Raising a lower bound with T1 and T2 operators, a few at a time: 6 electrons in 5 orbitals of thioacetaldehyde

Thioacetaldehyde (C₂H₄S, SMILES CC=S, with its heavy atoms numbered from the left). Bond lengths in Å: C2–S 1.61; C2–H7 1.09. We keep 6 electrons in 5 localized RHF/cc-pVDZ orbitals, and freeze the other 26. Filled in the mean field: 1 = σ(C2–H7), 2 = s(S), 3 = π(C2–S). Empty: 4 = π*(C2–S), 5 = σ*(C2–H7).

Let a_p and b_p remove an up and a down electron from orbital p, and E_pq = a_p†a_q + b_p†b_q. Then H = Σ h_pq E_pq + ½ Σ (pq|rs) (E_pq E_rs − δ_qr E_ps) is defined by these rounded integrals, with h_pq = h_qp and (pq|rs) = (qp|rs) = (rs|pq). Any others are set to zero. That can drop small repulsion integrals. With that and the rounding, this H is only a model of the active space. Energies are in millihartree.
h11 = −2501, h22 = −2399, h33 = −2148, h44 = −1975, h55 = −1591, h12 = 25, h15 = −171, h25 = 3, h34 = −47
(11|11) = 711, (11|22) = 213, (11|33) = 324, (11|44) = 418, (11|55) = 642, (22|22) = 561, (22|33) = 375, (22|44) = 333, (22|55) = 216, (33|33) = 408, (33|44) = 398, (33|55) = 321, (44|44) = 462, (44|55) = 412, (55|55) = 635
(13|13) = 12, (14|14) = 30, (15|15) = 153, (23|23) = 48, (24|24) = 41, (25|25) = 3, (34|34) = 112, (35|35) = 8, (45|45) = 22
(11|12) = −9, (11|15) = 12, (11|25) = −8, (11|34) = 119, (22|12) = 2, (22|15) = 26, (22|25) = 8, (22|34) = −104, (33|12) = −5, (33|15) = 58, (33|34) = −6, (44|12) = −6, (44|15) = 95, (44|34) = 67, (55|12) = −7, (55|25) = −7, (55|34) = 114
(12|15) = −3, (12|34) = −3, (13|14) = 18, (13|24) = −3, (13|35) = 8, (13|45) = 13, (14|23) = 2, (14|24) = −6, (14|35) = 12, (14|45) = 23, (15|34) = 39, (23|24) = −43, (24|35) = −2, (24|45) = −3, (25|34) = −4, (35|45) = 12

E₀ is the lowest energy of this finite-basis H for N↑ = 3 up and N↓ = 3 down electrons. Write u_p = a_p†a_p and d_p = b_p†b_p for the occupations. ⟨H⟩ is linear in the moments, the expectation values of normal-ordered products, which make up the reduced density matrices (RDMs). As H is real, we can take the state to be real, so that a product and its adjoint have the same moment. We also average every state over exchanging up and down, so that ⟨d1⟩ = ⟨u1⟩ and so on. Minimizing ⟨H⟩ over all values of the moments that meet a chosen set of necessary conditions is a semidefinite program, and gives a lower bound (the variational 2-RDM method, or bootstrap).

The N-representability conditions that we impose are:
- Sum rules: ⟨(N↑ − 3)X⟩ = ⟨(N↓ − 3)X⟩ = 0, where X is 1, a_p†a_q or b_p†b_q.
- The square O†O has ⟨O†O⟩ ≥ 0 for every real combination O of the operators in a chosen basis, so that their moment matrix ⟨A†B⟩ is positive semidefinite. It has a block for each way of changing N↑ and N↓, up to exchanging them: a†a (with b†b and 1), a†b, aa, ba, a†a†, a†b†, a and a†. Complete blocks give the P (pair), Q (hole pair) and G (particle–hole) conditions.

For a cubic operator O, the three-body terms cancel in the anticommutator {O†, O} = O†O + OO†, which we take as its square. So ⟨{O†, O}⟩ ≥ 0 is one more condition on the same moments (Erdahl). Cubic operators in the basis get blocks of their own, with entries ⟨{A†, B}⟩. The blocks are a†aa (with b†ba) and b†aa, which if complete give the T2 condition, and aaa and baa, which give T1.

This H is small enough to diagonalize, so we do that first. To make a trial state, we take the main kets of the exact lowest state, and optimize and round their amplitudes. This trial state, which we don't normalize, gives an upper bound. In its kets, pq creates the singlet pair a_p†b_q† + a_q†b_p†, and pp creates a_p†b_p†.
ψ = 500|11 22 33⟩ − 94|11 22 44⟩ − 43|22 33 55⟩ + 18|11 22 34⟩ − 12|11 33 44⟩ − 10|22 33 44⟩ + 9|13 22 45⟩ + 9|22 44 55⟩ − 5|15 22 34⟩ + 4|15 22 44⟩ − 3|12 33 44⟩ − 2|15 22 33⟩ − 2|22 34 55⟩ − |11 22 55⟩ − |11 23 45⟩ + |15 33 44⟩ + |33 44 55⟩
Its energy is U ≈ −8926.863, and its correlation energy, counted from its first ket, is 39. The orbitals hold 1.98, 2.00, 1.93, 0.08 and 0.02 electrons, each rounded separately. By the gap we mean U minus the lower bound, and by a gain or loss a rise or fall of the lower bound. We also use E₀ to judge our progress and decide when to stop.

We start with every linear and quadratic operator in the basis. The bound is then −8928.583.

At each step we look for single operators or small groups that would rule out the current minimizer, and shortlist them, mainly by cheap estimates that use ψ. We try each candidate by solving again, and keep the one that raises the bound most per operator. Those that we show or work through are picked afterwards: the winner, and a sample that favours large gains and violations. Choices are made before rounding, and ties or very near ties are broken arbitrarily. Gains, losses and computed bounds follow from the rounded gaps, so a very small gain or loss shows as zero. Moments, matrix entries, weights and other diagnostics are each rounded from unrounded values, so they can disagree in the last digits, or show as zero when small. Numbers are computed in floating point unless they are called proved. Proved bounds are rounded outwards, and the windows between them come from the printed numbers, as do percentages. By the minimizer we mean the optimal moments, taken near their analytic centre if they aren't unique.

The dual solution is a certificate: it writes ⟨H⟩ as the bound plus nonnegative terms, such as weighted squares. A term's slack is its value in ψ, so the slacks add up to the gap and show where the bound, or ψ, falls short. In a tight certificate, an operator's square can therefore have a large weight only if the operator nearly annihilates ψ. A certificate's split into squares isn't unique, so squares that we quote in different places can come from different splits. If a square averages to −v at the minimizer, forcing it up to zero should raise the bound by about kv²/2, where k is its stiffness. A new operator often gains more than that, since it allows other squares too. One extra solve gives the stiffness of every square: 1/k = gᵀ(∇²Φ)⁻¹g, where g is the gradient of that average with respect to the independent moments, and Φ = −μ Σ log det is the interior-point solver's barrier, summed over the blocks and scalar inequalities, at the central path's point with μ = gap/200.

Step 1. The gap is 1.720. We try 12 candidates, and show 6.
Slack in each block or other part of the certificate, leaving out any that rounds to zero: a†a 1.09, a†b 0.14, ba 0.16, a†a† 0.08, a†b† 0.25.
(a) The minimizer has ⟨u5⟩ = 0.0094 (0.0086 in ψ) and ⟨a1†b1†b4a4⟩ = −0.026 (−0.019 in ψ; coefficient 60 in ⟨H⟩, counting every term with this moment). For A = b1a5a1 and B = b4a5a4,
⟨{A†, A}⟩ = 1 − 2⟨u1⟩ − ⟨u5⟩ + ⟨u1u5⟩ + ⟨u1d1⟩ + ⟨u1d5⟩ = 0.00014
⟨{A†, B}⟩ = ⟨a1†b1†b4a4⟩ = −0.026, ⟨{B†, B}⟩ = 1 − 2⟨u4⟩ − ⟨u5⟩ + ⟨u4u5⟩ + ⟨u4d4⟩ + ⟨u4d5⟩ = 0.96
So O = A + 0.03B has ⟨{O†, O}⟩ = −0.00056, against 0.00011 in ψ.
Adding b1a5a1 and b4a5a4 would give the enlarged matrix the lowest eigenvalue −0.00058, whose eigenvector's square has stiffness 2200000, which suggests a gain of 0.37. They gain 0.316, though neither helps alone.
(b) The minimizer has ⟨a1†b4†b5a3⟩ = −0.0068 (−0.0047 in ψ; coefficient 52 in ⟨H⟩) and ⟨u1u5⟩ = 0.00002 (0.00032 in ψ). For A = b1†a5a1 and B = b3†a4a1,
⟨{A†, A}⟩ = ⟨u1⟩ + ⟨u1u5⟩ − ⟨u1d1⟩ − ⟨u1d5⟩ = 0.0000
⟨{A†, B}⟩ = −⟨a1†b4†b5a3⟩ = 0.0068, ⟨{B†, B}⟩ = ⟨u3⟩ + ⟨u1u4⟩ − ⟨u1d3⟩ − ⟨u3d4⟩ = 0.040
So O = A − 0.2B has ⟨{O†, O}⟩ = −0.0011, against 0.00040 in ψ.
Adding b1†a5a1 and b3†a4a1 would give eigenvalue −0.0012 and stiffness 830000, so we expect 0.60. They gain 0.375, and separately they gain 0.003 and 0.000.
(c) The minimizer has ⟨a1†b3†b5a4⟩ = −0.025 (−0.017 in ψ; coefficient 48 in ⟨H⟩) and ⟨u1u5⟩ = 0.00002 (0.00032 in ψ). For A = b1†a5a1 and B = b4†a3a1,
⟨{A†, A}⟩ = ⟨u1⟩ + ⟨u1u5⟩ − ⟨u1d1⟩ − ⟨u1d5⟩ = −0.00004
⟨{A†, B}⟩ = −⟨a1†b3†b5a4⟩ = 0.025, ⟨{B†, B}⟩ = ⟨u4⟩ + ⟨u1u3⟩ − ⟨u1d4⟩ − ⟨u3d4⟩ = 0.96
So O = A − 0.03B has ⟨{O†, O}⟩ = −0.00068, against 0.00046 in ψ.
Adding b1†a5a1 and b4†a3a1 would give eigenvalue −0.00067 and stiffness 1400000, so we expect 0.31. They gain 0.227, and separately they gain 0.003 and 0.000.
Gains from other candidates: b1†a5a1, b3†a4a1 and b4†a3a1 → 0.404; b4a5a1 and b5a5a3 → 0.316; b5a5a1 → 0.010.
We keep b1†a5a1 and b3†a4a1.

Step 2. The gap is 1.345. We try 21 candidates, and show 6.
Terms with most slack, taking at most one from each block: the square of a4†a5 + b4†b5 − 0.89 a1†a3 − 0.89 b1†b3 + … with weight 22 has 0.35; the square of b5a1 − b1a5 + 0.07 b4a3 − 0.07 b3a4 + … with weight 207 has 0.12; the square of a3†a4† + 0.13 a1†a5† − 0.11 a2†a5† + … with weight 467 has 0.10.
The minimizer has ⟨u5⟩ = 0.0092 (0.0086 in ψ) and ⟨u4⟩ = 0.0387 (0.0375 in ψ). For A = b1a5a1, B = b4a5a3 and C = b4a4a1,
⟨{A†, A}⟩ = 1 − 2⟨u1⟩ − ⟨u5⟩ + ⟨u1u5⟩ + ⟨u1d1⟩ + ⟨u1d5⟩ = −0.0001
⟨{A†, B}⟩ = ⟨a1†b1†b4a3⟩ = 0.0010, ⟨{B†, B}⟩ = 1 − ⟨u3⟩ − ⟨u4⟩ − ⟨u5⟩ + ⟨u3u5⟩ + ⟨u3d4⟩ + ⟨u4d5⟩ = 0.0026
⟨{A†, C}⟩ = ⟨a1†b5†b4a4⟩ = 0.0003, ⟨{B†, C}⟩ = ⟨a1†a4†a5a3⟩ = −0.0097, ⟨{C†, C}⟩ = 1 − ⟨u1⟩ − 2⟨u4⟩ + ⟨u1u4⟩ + ⟨u1d4⟩ + ⟨u4d4⟩ = 0.041
So O = A − 0.8B − 0.2C has ⟨{O†, O}⟩ = −0.0016, against 0.00038 in ψ.
Adding b4a4a1, b1a5a1 and b4a5a3 would give eigenvalue −0.0010 and stiffness 450000, so we expect 0.23. They gain 0.291, and separately they gain 0.000, 0.004 and 0.000.
Other candidates:
add | lowest eigenvector of the enlarged matrix | eigenvalue −v | eigenvector's square in ψ | k | kv²/2 | gain
b3†b5a1 | b3†b5a1 | −0.000047 | 0.00069 | 340000 | <0.001 | 0.001
b1†a4a3 | 0.8 b1†a4a3 − 0.5 b1†a5a1 + 0.2 b3†a4a1 | −0.00078 | 0.000075 | 590000 | 0.18 | 0.232
b3†a5a3, b4†a5a3 | 0.8 b3†a5a3 − 0.5 b1†a5a1 + 0.2 b3†a4a1 + 0.2 b4†a5a3 | −0.0013 | 0.00039 | 160000 | 0.14 | 0.135
b4†a3a1 | b1†a5a1 − 0.2 b3†a4a1 + 0.03 b4†a3a1 | −0.000090 | 0.000043 | 5700000 | 0.023 | 0.029
b1a5a1, b4a5a4 | b1a5a1 + 0.03 b4a5a4 | −0.00094 | 0.00011 | 1100000 | 0.49 | 0.604
We keep b1a5a1 and b4a5a4. To see why b1a5a1 and b4a5a4 go together, note that (b1a5a1)†|22 33 44⟩ = (b4a5a4)†|11 22 33⟩. These kets have amplitudes −10 and 500 in ψ, so they cancel in the adjoint of b1a5a1 + 0.02 b4a5a4. Its square averages to 0.000010 in ψ, against 0.00039 for b1a5a1 alone. The new certificate has b4a5a4 in the square of b1a5a1 + 0.021 b4a5a4, with weight 1005, and its cross terms with b4a5a4 supply 42 of the coefficient 60 of ⟨a1†b1†b4a4⟩ in ⟨H⟩.

Step 3. The gap is 0.741. We try 30 candidates, and show 10.
Slack by part: a†a 0.36, a†b 0.13, ba 0.07, a†a† 0.01, a†b† 0.07, b†aa 0.09, baa 0.01.
Terms with most slack: the square of a1†a5 + b1†b5 − 0.96 a3†a4 + 1.16 + … with weight 99 has 0.16; the square of a1†b1 − 0.74 a4†b4 − 0.42 a3†b4 + 0.4 a5†b5 + … with weight 53 has 0.10.
(a) The minimizer has ⟨a1†a4†a5a3⟩ = −0.0088 (−0.0071 in ψ; coefficient −104 in ⟨H⟩) and ⟨a4†b5†b4a5⟩ = 0.0003 (0.0010 in ψ; coefficient 44 in ⟨H⟩). For A = b4†a4a1, B = b5†a5a1, C = b4†a5a3 and D = b3†a5a4,
⟨{A†, A}⟩ = ⟨u4⟩ + ⟨u1u4⟩ − ⟨u1d4⟩ − ⟨u4d4⟩ = 0.00272
⟨{A†, B}⟩ = −⟨a4†b5†b4a5⟩ = −0.00033, ⟨{B†, B}⟩ = ⟨u5⟩ + ⟨u1u5⟩ − ⟨u1d5⟩ − ⟨u5d5⟩ = 0.0013
⟨{A†, C}⟩ = ⟨a1†a4†a5a3⟩ = −0.00884, ⟨{B†, C}⟩ = −⟨a1†b4†b5a3⟩ = 0.00531, ⟨{C†, C}⟩ = ⟨u4⟩ + ⟨u3u5⟩ − ⟨u3d4⟩ − ⟨u4d5⟩ = 0.0398
⟨{A†, D}⟩ = ⟨a1†b3†b4a5⟩ = −0.0328, ⟨{B†, D}⟩ = −⟨a1†b3†b5a4⟩ = 0.0208, ⟨{C†, D}⟩ = −⟨a3†b3†b4a4⟩ = 0.1823, ⟨{D†, D}⟩ = ⟨u3⟩ − ⟨u3d4⟩ − ⟨u3d5⟩ + ⟨u4u5⟩ = 0.95
So O = A − 0.9B + 0.7C − 0.08D has ⟨{O†, O}⟩ = −0.0013, against 0.0018 in ψ.
Adding b3†a5a4, b4†a4a1, b4†a5a3 and b5†a5a1 would give eigenvalue −0.0015 and stiffness 150000, so we expect 0.17. They gain 0.189.
(b) The minimizer has ⟨a1†b4†b5a3⟩ = −0.0053 (−0.0047 in ψ; coefficient 52 in ⟨H⟩). For A = b1†a5a1, B = b3†a4a1 and C = b4†a3a1,
⟨{A†, A}⟩ = ⟨u1⟩ + ⟨u1u5⟩ − ⟨u1d1⟩ − ⟨u1d5⟩ = 0.000704
⟨{A†, B}⟩ = −⟨a1†b4†b5a3⟩ = 0.00531, ⟨{B†, B}⟩ = ⟨u3⟩ + ⟨u1u4⟩ − ⟨u1d3⟩ − ⟨u3d4⟩ = 0.0401
⟨{A†, C}⟩ = −⟨a1†b3†b5a4⟩ = 0.0208, ⟨{B†, C}⟩ = −⟨a3†b3†b4a4⟩ = 0.1823, ⟨{C†, C}⟩ = ⟨u4⟩ + ⟨u1u3⟩ − ⟨u1d4⟩ − ⟨u3d4⟩ = 0.95
So O = A − 0.25B + 0.03C has ⟨{O†, O}⟩ = −0.000076, against 0.000048 in ψ.
Adding b4†a3a1 would give eigenvalue −0.000084 and stiffness 7200000, so we expect 0.025. It gains 0.041.
Gains from other candidates: b1†a3a1, b1†a4a1, b1†a5a3 and b4†a4a3 → 0.118; b2†a4a3 → 0.017; b4†a4a1 and b4†a5a4 → 0.059; b4†a5a4 → 0.034; b1a4a1, b4a5a1, b1a5a3 and b1a5a4 → 0.129; b4a5a1 and b1a5a4 → 0.028; b4a5a3 → 0.011; b1a5a4 → 0.001.
We keep b3†a5a4, b4†a4a1, b4†a5a3 and b5†a5a1. Note that (b4†a5a3)†|11 22 44⟩ = −(b3†a5a4)†|11 22 33⟩. These kets have amplitudes −94 and 500 in ψ, so they cancel in the adjoint of b4†a5a3 − 0.19 b3†a5a4. Its square averages to 0.0066 in ψ, against 0.041 for b4†a5a3 alone. The new certificate has b3†a5a4 in the square of b4†a4a1 − 0.74 b1†a5a1 + 0.49 b4†a5a3 − 0.06 b3†a5a4 + …, with weight 156.

Step 4. The gap is 0.552. We try 30 candidates, and show 8.
Slack by part: a†a 0.28, a†b 0.03, ba 0.08, a†a† 0.01, a†b† 0.04, b†aa 0.10, baa 0.01.
Terms with most slack: the square of a3†a4 + b3†b4 + 0.74 u5 − 1.26 + … with weight 97 has 0.14; the square of b1†a5a1 − 0.25 b4†a4a1 + 0.21 b5†a5a1 − 0.18 b4†a5a3 + … with weight 585 has 0.09.
The minimizer has ⟨a3†a4⟩ = 0.0294 (0.0280 in ψ; coefficient −188 in ⟨H⟩) and ⟨a1†b1†b4a3⟩ = 0.00046 (0.00069 in ψ; coefficient 72 in ⟨H⟩). For A = b1†a4a3, B = b4†a4a1, C = b3†a4a1 and D = b4†a5a3,
⟨{A†, A}⟩ = ⟨u1⟩ − ⟨u1d3⟩ − ⟨u1d4⟩ + ⟨u3u4⟩ = 0.00056
⟨{A†, B}⟩ = −⟨a1†b1†b4a3⟩ = −0.000460, ⟨{B†, B}⟩ = ⟨u4⟩ + ⟨u1u4⟩ − ⟨u1d4⟩ − ⟨u4d4⟩ = 0.00310
⟨{A†, C}⟩ = −⟨a1†b1†b3a3⟩ = −0.00438, ⟨{B†, C}⟩ = ⟨a3†a4⟩ − ⟨d1a3†a4⟩ − ⟨d4a3†a4⟩ = 0.00721, ⟨{C†, C}⟩ = ⟨u3⟩ + ⟨u1u4⟩ − ⟨u1d3⟩ − ⟨u3d4⟩ = 0.0405
⟨{A†, D}⟩ = −⟨a1†b5†b4a4⟩ = −0.00009, ⟨{B†, D}⟩ = ⟨a1†a4†a5a3⟩ = −0.00776, ⟨{C†, D}⟩ = 0, ⟨{D†, D}⟩ = ⟨u4⟩ + ⟨u3u5⟩ − ⟨u3d4⟩ − ⟨u4d5⟩ = 0.0402
So O = A − 0.7B + 0.23C − 0.13D has ⟨{O†, O}⟩ = −0.00018, against 0.00031 in ψ.
Adding b1†a4a3 would give eigenvalue −0.00024 and stiffness 370000, so we expect 0.011. It gains 0.015.
Other candidates:
add | eigenvector | −v | in ψ | k | kv²/2 | gain
b1†a3a1 | b1†a3a1 | −0.000030 | 0.00030 | 680000 | <0.001 | 0.000
b2†a4a3 | 0.9 b1†a5a1 − 0.3 b4†a4a1 + 0.2 b2†a4a3 − 0.2 b4†a5a3 + … | −0.000033 | 0.00013 | 9900000 | 0.005 | 0.016
b3†a5a3 | 0.7 b3†a5a3 − 0.5 b1†a5a1 − 0.3 b5†a5a1 + 0.2 b3†a4a1 + … | −0.00062 | 0.00017 | 190000 | 0.037 | 0.050
b4†a3a1 | 0.8 b4†a4a1 − 0.5 b1†a5a1 + 0.3 b4†a5a3 − 0.04 b4†a3a1 + … | −0.00020 | 0.000052 | 1500000 | 0.030 | 0.059
b4†a5a4 | 0.8 b4†a5a4 − 0.6 b1†a5a1 + 0.2 b4†a4a1 + 0.1 b4†a5a3 + … | −0.00072 | 0.000061 | 260000 | 0.067 | 0.052
b1a4a1, b4a5a1, b1a5a4 | 0.9 b1a5a4 + 0.5 b4a5a1 − 0.04 b1a4a1 | −0.00067 | 0.000004 | 260000 | 0.058 | 0.058
b4a5a1, b1a5a4 | 0.9 b1a5a4 + 0.5 b4a5a1 | −0.00061 | 0.000062 | 250000 | 0.047 | 0.036
We keep b4†a3a1, which takes two electrons from σ(C2–H7) and π(C2–S) and puts one into π*(C2–S). The new certificate has b4†a3a1 in the square of b1†a5a1 − 0.42 b4†a4a1 − 0.23 b4†a5a3 + 0.03 b4†a3a1 + …, with weight 455.

Step 5. The gap is 0.493. We try 31 candidates, and show 9.
(a) The minimizer has ⟨a1†b3†b5a3⟩ = 0.0003 (0.0007 in ψ; coefficient 32 in ⟨H⟩) and ⟨d3a3†a4⟩ = 0.0354 (0.0348 in ψ; coefficient −24 in ⟨H⟩). For A = b3†a5a3, B = b5†a5a1, C = b4†a5a3 and D = b3†a4a1,
⟨{A†, A}⟩ = ⟨u3⟩ + ⟨u3u5⟩ − ⟨u3d3⟩ − ⟨u3d5⟩ = 0.00281
⟨{A†, B}⟩ = −⟨a1†b3†b5a3⟩ = −0.00025, ⟨{B†, B}⟩ = ⟨u5⟩ + ⟨u1u5⟩ − ⟨u1d5⟩ − ⟨u5d5⟩ = 0.00098
⟨{A†, C}⟩ = ⟨a3†a4⟩ − ⟨d3a3†a4⟩ − ⟨d5a3†a4⟩ = −0.00730, ⟨{B†, C}⟩ = −⟨a1†b4†b5a3⟩ = 0.00465, ⟨{C†, C}⟩ = ⟨u4⟩ + ⟨u3u5⟩ − ⟨u3d4⟩ − ⟨u4d5⟩ = 0.0403
⟨{A†, D}⟩ = ⟨a1†a4†a5a3⟩ = −0.00779, ⟨{B†, D}⟩ = −⟨a3†b5†b4a5⟩ = −0.0002, ⟨{C†, D}⟩ = 0, ⟨{D†, D}⟩ = ⟨u3⟩ + ⟨u1u4⟩ − ⟨u1d3⟩ − ⟨u3d4⟩ = 0.0406
So O = A − 0.7B + 0.3C + 0.2D has ⟨{O†, O}⟩ = −0.00050, against 0.00029 in ψ.
Adding b3†a5a3 would give eigenvalue −0.00063 and stiffness 220000, so we expect 0.044. It gains 0.058.
(b) The minimizer has ⟨u5⟩ = 0.00884 (0.00863 in ψ) and ⟨a1†b5†b3a4⟩ = −0.00053 (−0.00021 in ψ; coefficient 48 in ⟨H⟩). For A = b1a5a1, B = b4a3a1 and C = b4a5a4,
⟨{A†, A}⟩ = 1 − 2⟨u1⟩ − ⟨u5⟩ + ⟨u1u5⟩ + ⟨u1d1⟩ + ⟨u1d5⟩ = 0.000455
⟨{A†, B}⟩ = ⟨a1†b5†b3a4⟩ = −0.00053, ⟨{B†, B}⟩ = 1 − ⟨u1⟩ − ⟨u3⟩ − ⟨u4⟩ + ⟨u1u3⟩ + ⟨u1d4⟩ + ⟨u3d4⟩ = 0.0019
⟨{A†, C}⟩ = ⟨a1†b1†b4a4⟩ = −0.0208, ⟨{B†, C}⟩ = ⟨a1†a3†a5a4⟩ = 0.0109, ⟨{C†, C}⟩ = 1 − 2⟨u4⟩ − ⟨u5⟩ + ⟨u4u5⟩ + ⟨u4d4⟩ + ⟨u4d5⟩ = 0.95
So O = A + 0.2B + 0.02C has ⟨{O†, O}⟩ = −0.000046, against 0.000083 in ψ.
Adding b4a3a1 would give eigenvalue −0.000047 and stiffness 3200000, so we expect 0.004. It gains 0.008.
Gains from other candidates: b2†a5a2 → 0.000; b3†a3a1 → 0.031; b4†a5a4 → 0.031; b5†a4a3 → 0.019; b5a4a1 and b1a5a4 → 0.065; b1a5a3, b5a5a3 and b1a5a4 → 0.066; b3a5a3 → 0.006.
We keep b3†a5a3, which takes two electrons from π(C2–S) and σ*(C2–H7) and puts one into π(C2–S). The new certificate has b3†a5a3 in the square of b3†a5a3 + 0.45 b4†a4a1 + 0.34 b3†a4a1 + 0.25 b4†a5a3 + …, with weight 180.

Step 6. The gap is 0.435. We try 29 candidates, and show 11.
(a) The minimizer has ⟨u4⟩ = 0.0380 (0.0375 in ψ) and ⟨a1†b4†b3a5⟩ = 0.0031 (0.0024 in ψ; coefficient 156 in ⟨H⟩). For A = b1a5a4 and B = b5a5a3,
⟨{A†, A}⟩ = 1 − ⟨u1⟩ − ⟨u4⟩ − ⟨u5⟩ + ⟨u1d4⟩ + ⟨u1d5⟩ + ⟨u4u5⟩ = −0.00014
⟨{A†, B}⟩ = ⟨a1†b4†b3a5⟩ = 0.0031, ⟨{B†, B}⟩ = 1 − ⟨u3⟩ − 2⟨u5⟩ + ⟨u3u5⟩ + ⟨u3d5⟩ + ⟨u5d5⟩ = 0.042
So O = A − 0.1B has ⟨{O†, O}⟩ = −0.00034, against 0.00020 in ψ.
Adding b5a5a3 and b1a5a4 would give eigenvalue −0.00036 and stiffness 970000, so we expect 0.063. They gain 0.049, and separately they gain 0.000 and 0.008.
(b) The minimizer has ⟨u4d5⟩ = 0.0020 (0.0015 in ψ) and ⟨u4d4⟩ = 0.0355 (0.0351 in ψ). For A = b4†a5a4, B = b1†a5a1 and C = b3†a5a4,
⟨{A†, A}⟩ = ⟨u4⟩ + ⟨u4u5⟩ − ⟨u4d4⟩ − ⟨u4d5⟩ = 0.00122
⟨{A†, B}⟩ = −⟨a1†b4†b1a4⟩ = 0.00063, ⟨{B†, B}⟩ = ⟨u1⟩ + ⟨u1u5⟩ − ⟨u1d1⟩ − ⟨u1d5⟩ = 0.0006
⟨{A†, C}⟩ = ⟨a3†a4⟩ − ⟨d4a3†a4⟩ − ⟨d5a3†a4⟩ = 0.0349, ⟨{B†, C}⟩ = −⟨a1†b3†b1a4⟩ = 0.000, ⟨{C†, C}⟩ = ⟨u3⟩ − ⟨u3d4⟩ − ⟨u3d5⟩ + ⟨u4u5⟩ = 0.95
So O = A − 0.6B − 0.04C has ⟨{O†, O}⟩ = −0.00059, against 0.000040 in ψ.
Adding b4†a5a4 would give eigenvalue −0.00058 and stiffness 420000, so we expect 0.071. It gains 0.062.
(c) For A = b3†a3a1, B = b5†a5a1 and C = b4†a3a1,
⟨{A†, A}⟩ = ⟨u3⟩ + ⟨u1u3⟩ − ⟨u1d3⟩ − ⟨u3d3⟩ = 0.001502
⟨{A†, B}⟩ = −⟨a3†b5†b3a5⟩ = 0.000520, ⟨{B†, B}⟩ = ⟨u5⟩ + ⟨u1u5⟩ − ⟨u1d5⟩ − ⟨u5d5⟩ = 0.00095
⟨{A†, C}⟩ = ⟨a3†a4⟩ − ⟨d1a3†a4⟩ − ⟨d3a3†a4⟩ = −0.03491, ⟨{B†, C}⟩ = −⟨a3†b5†b4a5⟩ = −0.0002, ⟨{C†, C}⟩ = ⟨u4⟩ + ⟨u1u3⟩ − ⟨u1d4⟩ − ⟨u3d4⟩ = 0.953
So O = A − 0.5B + 0.036C has ⟨{O†, O}⟩ = −0.000052, against 0.000021 in ψ.
Adding b3†a3a1 would give eigenvalue −0.00031 and stiffness 500000, so we expect 0.024. It gains 0.020.
Gains from other candidates: b1†a3a1 → 0.007; b1†a3a1, b1†a4a1 and b5†a4a1 → 0.062; b1†a3a1 and b5†a4a1 → 0.050; b1†a4a3 → 0.015; b2†a4a3 → 0.014; b3†a3a2 → 0.002; b2a5a1 → 0.006; b3a5a4 → 0.013.
We keep b4†a5a4, which takes two electrons from π*(C2–S) and σ*(C2–H7) and puts one into π*(C2–S). Note that (b4†a5a4)†|11 22 34⟩ = (b3†a5a4)†|11 22 33⟩. These kets have amplitudes 18 and 500 in ψ, so they cancel in the adjoint of b4†a5a4 − 0.036 b3†a5a4. Its square averages to 0.00019 in ψ, against 0.0014 for b4†a5a4 alone. The new certificate has b4†a5a4 in the square of b4†a5a4 − 0.45 b3†a5a3 − 0.25 b3†a4a1 − 0.05 b3†a5a4 + …, with weight 158, and its cross terms with b4†a5a4 supply 142 of the coefficient 224 of ⟨a3†b4†b3a4⟩ in ⟨H⟩.

Step 7. The gap is 0.373. We try 29 candidates, and show 12.
Terms with most slack: the square of u5 + d5 + 0.97 u1 − 1.88 + … with weight 46 has 0.08; the square of b5a1 − b1a5 + 0.18 b4a3 − 0.18 b3a4 + … with weight 75 has 0.034.
(a) The minimizer has ⟨u4⟩ = 0.0380 (0.0375 in ψ) and ⟨u1d5⟩ = 0.00070 (0.00093 in ψ). For A = b1a5a4 and B = b5a4a1,
⟨{A†, A}⟩ = 1 − ⟨u1⟩ − ⟨u4⟩ − ⟨u5⟩ + ⟨u1d4⟩ + ⟨u1d5⟩ + ⟨u4u5⟩ = −0.00011
⟨{A†, B}⟩ = −⟨a1†b5†b1a5⟩ = −0.00065, ⟨{B†, B}⟩ = 1 − ⟨u1⟩ − ⟨u4⟩ − ⟨u5⟩ + ⟨u1u4⟩ + ⟨u1d5⟩ + ⟨u4d5⟩ = 0.0016
So O = A + 0.3B has ⟨{O†, O}⟩ = −0.00036, against 0.000045 in ψ.
Adding b5a4a1 and b1a5a4 would give eigenvalue −0.00032 and stiffness 920000, so we expect 0.047. They gain 0.054, and separately they gain 0.000 and 0.003.
(b) For A = b1†a3a1 and B = b5†a5a3,
⟨{A†, A}⟩ = ⟨u1⟩ + ⟨u1u3⟩ − ⟨u1d1⟩ − ⟨u1d3⟩ = −0.00014
⟨{A†, B}⟩ = ⟨a1†b5†b1a5⟩ = 0.00065, ⟨{B†, B}⟩ = ⟨u5⟩ + ⟨u3u5⟩ − ⟨u3d5⟩ − ⟨u5d5⟩ = 0.0017
So O = A − 0.3B has ⟨{O†, O}⟩ = −0.00038, against 0.000079 in ψ.
Adding b1†a3a1 and b5†a5a3 would give eigenvalue −0.00034 and stiffness 1100000, so we expect 0.064. They gain 0.057, and separately they gain 0.005 and 0.000.
Gains from other candidates: b1†a3a1 and b4†a5a1 → 0.030; b1†a4a3 → 0.028; b2†a5a2 → 0.004; b2†a4a3 → 0.011; b5a2a1 → 0.004; b5a4a1, b3a5a1 and b1a5a4 → 0.069; b5a5a1 → 0.005; b1a5a2 → 0.002; b1a5a4 → 0.003; b3a5a4 → 0.020.
We keep b1†a3a1 and b5†a5a3.

Step 8. The gap is 0.316. We try 30 candidates.
As a check, we then solve for each operator not yet in block b†aa, with these gains: b1†a2a1 → 0.001; b1†a4a1 → 0.004; b1†a3a2 → 0.000; b1†a4a2 → 0.000; b1†a5a2 → 0.008; b1†a4a3 → 0.013; b1†a5a3 → 0.010; b1†a5a4 → 0.001; b2†a2a1 → 0.002; b2†a3a1 → 0.003; b2†a4a1 → 0.001; b2†a5a1 → 0.012; b2†a3a2 → 0.004; b2†a4a2 → 0.000; b2†a5a2 → 0.005; b2†a4a3 → 0.017; b2†a5a3 → 0.000; b2†a5a4 → 0.001; b3†a2a1 → 0.018; b3†a3a1 → 0.003; b3†a5a1 → 0.007; b3†a3a2 → 0.002; b3†a4a2 → 0.007; b3†a5a2 → 0.001; b3†a4a3 → 0.015; b4†a2a1 → 0.000; b4†a5a1 → 0.002; b4†a3a2 → 0.007; b4†a4a2 → 0.001; b4†a5a2 → 0.001; b4†a4a3 → 0.001; b5†a2a1 → 0.003; b5†a3a1 → 0.002; b5†a4a1 → 0.004; b5†a3a2 → 0.000; b5†a4a2 → 0.001; b5†a5a2 → 0.002; b5†a4a3 → 0.004; b5†a5a4 → 0.000.
The best of these is also the best of our candidates. We keep b3†a2a1, which takes two electrons from σ(C2–H7) and s(S) and puts one into π(C2–S). The new certificate has b3†a2a1 in the square of b1†a3a1 − 0.4 b5†a5a3 − 0.04 b3†a2a1, with weight 309.

Step 9. The gap is 0.298. We try 31 candidates, and show 6.
Slack by part: a†a 0.137, a†b 0.025, ba 0.030, a†a† 0.015, a†b† 0.043, b†aa 0.038, baa 0.010.
add | eigenvector | −v | in ψ | k | kv²/2 | gain
b2†a4a3 | 0.7 b3†a5a3 + 0.6 b1†a5a1 − 0.2 b4†a5a4 + 0.2 b2†a4a3 + … | −0.000046 | 0.000030 | 5600000 | 0.006 | 0.013
b3†a4a3 | 0.9 b1†a3a1 + 0.4 b3†a4a3 − 0.3 b5†a5a3 − 0.03 b3†a2a1 | −0.000090 | 0.000028 | 1200000 | 0.005 | 0.012
b3†a4a3, b5†a5a4 | 0.6 b5†a5a4 + 0.6 b3†a4a3 + 0.5 b1†a3a1 − 0.1 b5†a5a3 + … | −0.00026 | 0.000022 | 360000 | 0.012 | 0.021
b5a5a1, b3a5a4 | 0.7 b1a5a1 + 0.6 b3a5a4 + 0.4 b5a5a1 + 0.04 b4a5a4 | −0.00013 | 0.000046 | 740000 | 0.006 | 0.008
b3a5a3 | b1a5a1 − 0.05 b3a5a3 + … | −0.000020 | 0.000016 | 12000000 | 0.002 | 0.008
b3a5a4 | 0.9 b1a5a1 + 0.4 b3a5a4 + 0.03 b4a5a4 | −0.000081 | 0.000048 | 770000 | 0.003 | 0.007
We keep b2†a4a3, which takes two electrons from π(C2–S) and π*(C2–S) and puts one into s(S). Since b2†a4a3 puts an electron into the nearly full s(S), and its adjoint puts an electron into the nearly full π(C2–S), both nearly annihilate ψ, and its square averages to only 0.0009 there. The new certificate has b2†a4a3 in the square of b1†a5a1 + 0.78 b3†a5a3 − 0.34 b4†a5a4 + 0.2 b2†a4a3 + …, with weight 236.

Step 10. The gap is 0.285. We try 31 candidates, and show 8.
(a) For A = b1†a3a1, B = b3†a4a3 and C = b5†a5a3,
⟨{A†, A}⟩ = ⟨u1⟩ + ⟨u1u3⟩ − ⟨u1d1⟩ − ⟨u1d3⟩ = 0.000302
⟨{A†, B}⟩ = ⟨a1†b3†b1a4⟩ = −0.00033, ⟨{B†, B}⟩ = ⟨u3⟩ + ⟨u3u4⟩ − ⟨u3d3⟩ − ⟨u3d4⟩ = 0.00055
⟨{A†, C}⟩ = ⟨a1†b5†b1a5⟩ = 0.00067, ⟨{B†, C}⟩ = −⟨a3†b5†b4a5⟩ = −0.00023, ⟨{C†, C}⟩ = ⟨u5⟩ + ⟨u3u5⟩ − ⟨u3d5⟩ − ⟨u5d5⟩ = 0.00169
So O = A + 0.4B − 0.3C has ⟨{O†, O}⟩ = −0.000069, against 0.000064 in ψ.
Adding b3†a4a3 would give eigenvalue −0.000082 and stiffness 1200000, so we expect 0.004. It gains 0.010.
(b) For A = b5†a5a4 and B = b3†a4a3,
⟨{A†, A}⟩ = ⟨u5⟩ + ⟨u4u5⟩ − ⟨u4d5⟩ − ⟨u5d5⟩ = 0.00018
⟨{A†, B}⟩ = ⟨a3†b5†b3a5⟩ = −0.00047, ⟨{B†, B}⟩ = ⟨u3⟩ + ⟨u3u4⟩ − ⟨u3d3⟩ − ⟨u3d4⟩ = 0.00055
So O = A + 0.7B has ⟨{O†, O}⟩ = −0.00021, against 0.00010 in ψ.
Adding b3†a4a3 and b5†a5a4 would give eigenvalue −0.00024 and stiffness 350000, so we expect 0.010. They gain 0.019, and separately they gain 0.010 and 0.000.
Gains from other candidates: b1†a4a1 → 0.003; b1†a4a3 → 0.010; b1†a5a3 → 0.010; b2†a5a1 → 0.004; b3†a4a2 → 0.005; b3a5a3 → 0.007.
We keep b3†a4a3, which takes two electrons from π(C2–S) and π*(C2–S) and puts one into π(C2–S). The new certificate has b3†a4a3 in the square of b1†a3a1 − 0.39 b5†a5a3 + 0.16 b3†a4a3 − 0.03 b3†a2a1, with weight 282, and its cross terms with b3†a4a3 supply 35 of the coefficient 48 of ⟨a3†b5†b4a5⟩ in ⟨H⟩.

Step 11. The gap is 0.275. We try 30 candidates, and show 10.
Terms with most slack: the square of a1†a5 + b1†b5 + 0.37 a3†a4 − 0.79 + … with weight 251 has 0.05; the square of b4a4 + 0.27 b5a1 + 0.27 b1a5 + 0.18 b3a3 + … with weight 71 has 0.019; the square of b1†a5a1 − 0.5 b3†a5a3 + 0.44 b5†a5a1 − 0.35 b3†a4a1 + … with weight 376 has 0.015.
(a) The minimizer has ⟨a1†a5⟩ = −0.0064 (−0.0060 in ψ; coefficient −684 in ⟨H⟩). For A = b1†a5a1, B = b3†a3a1, C = b5†a5a1 and D = b3†a4a1,
⟨{A†, A}⟩ = ⟨u1⟩ + ⟨u1u5⟩ − ⟨u1d1⟩ − ⟨u1d5⟩ = 0.00063
⟨{A†, B}⟩ = −⟨a1†b3†b5a3⟩ = −0.000622, ⟨{B†, B}⟩ = ⟨u3⟩ + ⟨u1u3⟩ − ⟨u1d3⟩ − ⟨u3d3⟩ = 0.00169
⟨{A†, C}⟩ = ⟨a1†a5⟩ − ⟨d1a1†a5⟩ − ⟨d5a1†a5⟩ = −0.00003, ⟨{B†, C}⟩ = −⟨a3†b5†b3a5⟩ = 0.00055, ⟨{C†, C}⟩ = ⟨u5⟩ + ⟨u1u5⟩ − ⟨u1d5⟩ − ⟨u5d5⟩ = 0.00072
⟨{A†, D}⟩ = −⟨a1†b4†b5a3⟩ = 0.00476, ⟨{B†, D}⟩ = ⟨u1a3†a4⟩ − ⟨d3a3†a4⟩ = −0.00711, ⟨{C†, D}⟩ = −⟨a3†b5†b4a5⟩ = −0.00027, ⟨{D†, D}⟩ = ⟨u3⟩ + ⟨u1u4⟩ − ⟨u1d3⟩ − ⟨u3d4⟩ = 0.0414
So O = A − 0.8B + 0.5C − 0.26D has ⟨{O†, O}⟩ = −0.00015, against 0.000060 in ψ.
Adding b3†a3a1 would give eigenvalue −0.00013 and stiffness 440000, so we expect 0.004. It gains 0.015.
(b) The minimizer has ⟨a3†b5†b3a5⟩ = −0.00055 (−0.00034 in ψ; coefficient 16 in ⟨H⟩). For A = b5†a5a4 and B = b3†a4a3,
⟨{A†, A}⟩ = ⟨u5⟩ + ⟨u4u5⟩ − ⟨u4d5⟩ − ⟨u5d5⟩ = 0.00026
⟨{A†, B}⟩ = ⟨a3†b5†b3a5⟩ = −0.00055, ⟨{B†, B}⟩ = ⟨u3⟩ + ⟨u3u4⟩ − ⟨u3d3⟩ − ⟨u3d4⟩ = 0.00062
So O = A + 0.7B has ⟨{O†, O}⟩ = −0.00021, against 0.00010 in ψ.
Adding b5†a5a4 would give eigenvalue −0.00019 and stiffness 280000, so we expect 0.005. It gains 0.009.
Gains from other candidates: b1†a4a1 and b4†a4a3 → 0.023; b1†a5a4, b5†a4a1 and b5†a5a4 → 0.016; b2†a2a1 → 0.001; b3†a5a1 and b4†a5a1 → 0.023; b4†a3a2 → 0.007; b5†a4a1 and b5†a5a4 → 0.015; b3a4a1, b4a4a1 and b4a5a3 → 0.025; b5a5a1 and b4a5a3 → 0.007.
We keep b3†a3a1, which takes two electrons from σ(C2–H7) and π(C2–S) and puts one into π(C2–S). The new certificate has b3†a3a1 in the square of b1†a5a1 − 0.41 b3†a5a3 − 0.36 b3†a4a1 − 0.2 b3†a3a1 + …, with weight 350, and its cross terms with b3†a3a1 supply 57 of the coefficient 232 of ⟨d3a1†a5⟩ in ⟨H⟩.

In tables, O combines the new operators, and perhaps some already in the basis, so that its square has a negative average at the minimizer.

Steps 12 to 18, showing only what we keep:
step | gap | add | O | ⟨{O†, O}⟩ | in ψ | gain
12 | 0.260 | b3†a4a2 | (no short one found with round coefficients and a sizeable violation) | – | – | 0.014
13 | 0.246 | b3a5a3 | b1a5a1 − 0.1 b3a5a3 | −0.000031 | 0.000051 | 0.013
14 | 0.233 | b1†a4a3 | b1†a4a3 − 0.9 b3†a5a3 − 0.6 b4†a4a1 − 0.3 b4†a5a3 − 0.23 b3†a4a1 + 0.06 b4†a3a1 | −0.00035 | 0.000092 | 0.017
15 | 0.216 | b1†a4a1, b1†a5a4, b4†a4a3, b5†a4a1, b5†a5a4 | b5†a5a3 − b5†a5a4 − 0.4 b4†a4a3 + 0.2 b5†a4a1 − 0.1 b1†a4a1 − 0.02 b1†a5a4 | −0.00081 | 0.000080 | 0.041
16 | 0.175 | b1†a5a3, b2†a5a4, b4†a5a1 | b4†a5a1 − 0.8 b5†a5a4 + 0.05 b5†a4a1 − 0.04 b1†a5a3 − 0.02 b1†a5a4 + 0.01 b2†a5a4 | −0.00026 | 0.000024 | 0.046
17 | 0.129 | b5†a3a1 | (no short one found with round coefficients and a sizeable violation) | – | – | 0.007
18 | 0.122 | b4†a2a1 | (no short one found with round coefficients and a sizeable violation) | – | – | 0.008

With 30 operators added, the bound is −8926.977 and the gap is 0.114. We stop here, because little is left to gain in this way.

To judge what completing one block would gain, we can add up kv²/2 over the negative eigenvectors that it would have at the last minimizer:
block | lowest eigenvalue | Σ kv²/2 | gain
a†aa | −0.00037 | 0.071 | 0.087
b†aa | −0.00011 | 0.008 | 0.025
aaa | 0 | 0 | 0.000
baa | −0.000086 | 0.004 | 0.017
Completing every cubic block would leave a gap of 0.027.

To see which of the first 17 choices still matter, we take each out of the final basis in turn:
operators | gain when added | loss if removed now
b1†a5a1, b3†a4a1 | 0.375 | 0.018
b1a5a1, b4a5a4 | 0.604 | 0.000
b3†a5a4, b4†a4a1, b4†a5a3, b5†a5a1 | 0.189 | 0.071
b4†a3a1 | 0.059 | 0.005
b3†a5a3 | 0.058 | 0.001
b4†a5a4 | 0.062 | 0.008
b1†a3a1, b5†a5a3 | 0.057 | 0.019
b3†a2a1 | 0.018 | 0.005
b2†a4a3 | 0.013 | 0.002
b3†a4a3 | 0.010 | 0.004
b3†a3a1 | 0.015 | 0.005
b3†a4a2 | 0.014 | 0.001
b3a5a3 | 0.013 | 0.000
b1†a4a3 | 0.017 | 0.001
b1†a4a1, b1†a5a4, b4†a4a3, b5†a4a1, b5†a5a4 | 0.041 | 0.093
b1†a5a3, b2†a5a4, b4†a5a1 | 0.046 | 0.055
b5†a3a1 | 0.007 | 0.012

Call an orbital full if it holds over 1.5 electrons in ψ, empty if under 0.5, and otherwise half-full. This is what the bound loses when a whole class of operators is taken out of the basis, leaving aside the constant and any linear operators:
takes electrons from | puts them into | operators | loss
full, full | full | 3 | 0.016
empty, full | full | 9 | 0.154
empty, empty | full | 3 | 0.057
full, full | empty | 3 | 0.019
empty, full | empty | 7 | 0.209
empty, empty | empty | 2 | 0.023
empty, full, full | – | 2 | 0.000
empty, empty, empty | – | 1 | 0.000

The sum-of-squares certificate for the conditions that we chose, rounded to rational numbers and verified in exact arithmetic, proves E₀ ≥ −8926.978. These are some of its main squares:
weight | operator | slack
506 | a3†b3† + 0.18 a4†b4† − 0.1 a3†b4† − 0.1 a4†b3† + … | 0.011
353 | b4†a4a3 + 0.36 b5†a5a4 − 0.35 b5†a5a3 − 0.32 b3†a4a3 + … | 0.008
322 | b1†a4a1 − 0.7 b1†a3a1 + 0.31 b5†a5a4 − 0.22 b3†a4a3 + … | 0.003
279 | b5†a5a3 − 0.62 b1†a3a1 − 0.57 b5†a5a4 + 0.32 b3†a4a3 + … | 0.004
206 | b4†a5a4 − 0.58 b1†a5a1 + 0.35 b3†a3a1 − 0.28 b5†a5a1 + … | 0.001
172 | b5†a5a1 − 0.68 b3†a3a1 + 0.54 b4†a4a1 + 0.33 b1†a5a1 + … | 0.002
Note that a3†b3†|11 22 44⟩ = a4†b4†|11 22 33⟩. These kets have amplitudes −94 and 500 in ψ, so they cancel in a3†b3† + 0.19 a4†b4†. Its square averages to 0.00011 in ψ, against 0.034 for a3†b3† alone.

With the trial state, we have proved −8926.978 ≤ E₀ ≤ −8926.863, a window of 0.115, or 0.29% of ψ's correlation energy. Our earlier diagonalization gave E₀ ≈ −8926.884, so the lower bound is off by 0.094 and the upper by 0.021.